Three different atoms in a one-dimensional trap

Atoms A, B and C of masses 3, 4 and 4 move on a continuous line, each in a harmonic trap with ħ = ω = 1. Pairs repel by gδ(x − x′), with g(AB) = 2, g(AC) = 0.5 and g(BC) = 10. E is the lowest level of even parity of the internal motion, without the centre of mass's ½.

Bounds are rounded outwards (lower ones down, upper ones up). Gaps come from the printed numbers.

In mass-scaled coordinates this is a plane oscillator, where a pair of reduced mass μ makes a δ line of strength γ = g√μ: 2√(12/7) = 2.6186 for AB, 0.5√(12/7) = 0.65465 for AC and 10√2 = 14.142 for BC. Each ordering fills a wedge of angle φ, with cos²φ = (12/7) × (12/7)/3² = 16/49 (55.150°) for BAC, cos²φ = (12/7) × 2/4² = 3/14 (62.425°) for ABC and cos²φ = (12/7) × 2/4² = 3/14 (62.425°) for ACB. Free levels are 1, 3, 3, 3, 5, 5, 5, 5, …, and hard cores on all three pairs give 1 + 180°/62.425° in ABC, so 1 ≤ E ≤ 3.884.

In the free state with (0, 0) quanta along and across AB, √π V = 2.6186 + 0.65465 + 14.142 ≈ 17.415, so first order estimates 1 + 17.415/√π = 10.825, beyond even the hard-core value.

Weinstein weakens each line by letting it act on only n Hermite modes. With G their free resolvent, each negative eigenvalue of 1/γ + G(ε) is a level lifted above ε. Take ε = 2.29 and the mode exp(−x²/2), which leaves 1.79 for the motion across. On one line G = Γ(−0.645)/2Γ(−0.145) = 0.2546. Between lines √π G = Σⱼ C(2j, j) 4⁻ʲ cos²ʲφ/(2j + 1 − ε):
AB and AC: −1/1.29 + (8/49)/0.71 + (96/2401)/2.71 + 0.0109/4.71 + 0.00311/6.71 + …, so the whole series gives G = −0.2977
AB and BC: −1/1.29 + (3/28)/0.71 + (27/1568)/2.71 + 0.00307/4.71 + 0.000577/6.71 + …, so G = −0.3482
AC and BC: −1/1.29 + (3/28)/0.71 + (27/1568)/2.71 + 0.00307/4.71 + 0.000577/6.71 + …, so G = −0.3482.
On AB, AC and BC, 1/γ + G = [[0.3819 + 0.2546, −0.2977, −0.3482], [−0.2977, 1.5275 + 0.2546, −0.3482], [−0.3482, −0.3482, 0.0707 + 0.2546]], with eigenvalues −0.015, 0.859 and 1.90. Of one free level under 2.29, none can stay, so E ≥ 2.29. At 2.34, [[0.685, −0.271, −0.325], [−0.271, 1.831, −0.325], [−0.325, −0.325, 0.374]] lifts zero of one, too few.

Rayleigh–Ritz with polynomials in each wedge's polar coordinates gives upper bounds. Gaps are relative to the shift from 1, about 1.71.
n | trial functions | lower | upper | gap | time
1 | 7 | 2.29 | 2.83 | 32% | 90 ms
2 | 19 | 2.676 | 2.710 | 2.0% | 0.11 s
4 | 61 | 2.7034 | 2.7085 | 0.30% | 0.097 s
8 | 127 | 2.7072 | 2.7085 | 0.076% | 0.11 s
16 | 271 | 2.70809 | 2.70845 | 0.021% | 0.22 s
32 | 433 | 2.70833 | 2.70845 | 0.0070% | 0.54 s
So 2.70833 ≤ E ≤ 2.70845. Eight modes give 2.136 without AB (whose trial ⟨V⟩ is 0.161), 2.347 without AC (whose trial ⟨V⟩ is 0.282) and 1.878 without BC (whose trial ⟨V⟩ is 0.053).

The same methods enclose the other low levels of this symmetry.
level | free | bounds (lower at n = 8) | all cores hard
second | 3 | [3.524886, 3.524937] | 1 + 180°/62.425° ≈ 3.883 in ACB
third | 3 | [3.944672, 3.944674] | 1 + 180°/55.150° ≈ 4.264 in BAC
fourth | 3 | [4.6166, 4.6205] | 3 + 180°/62.425° ≈ 5.883 in ABC
fifth | 5 | [5.45820, 5.45835] | 3 + 180°/62.425° ≈ 5.883 in ACB
sixth | 5 | [5.646210, 5.646220] | 3 + 180°/55.150° ≈ 6.264 in BAC

Scaling all couplings:
g(AB), g(AC), g(BC) | lower at n = 16 | upper
0.2, 0.05, 1 | 1.643383 | 1.643440
1, 0.25, 5 | 2.37401 | 2.37435
4, 1, 20 | 3.06032 | 3.06057
20, 5, 100 | 3.696622 | 3.696646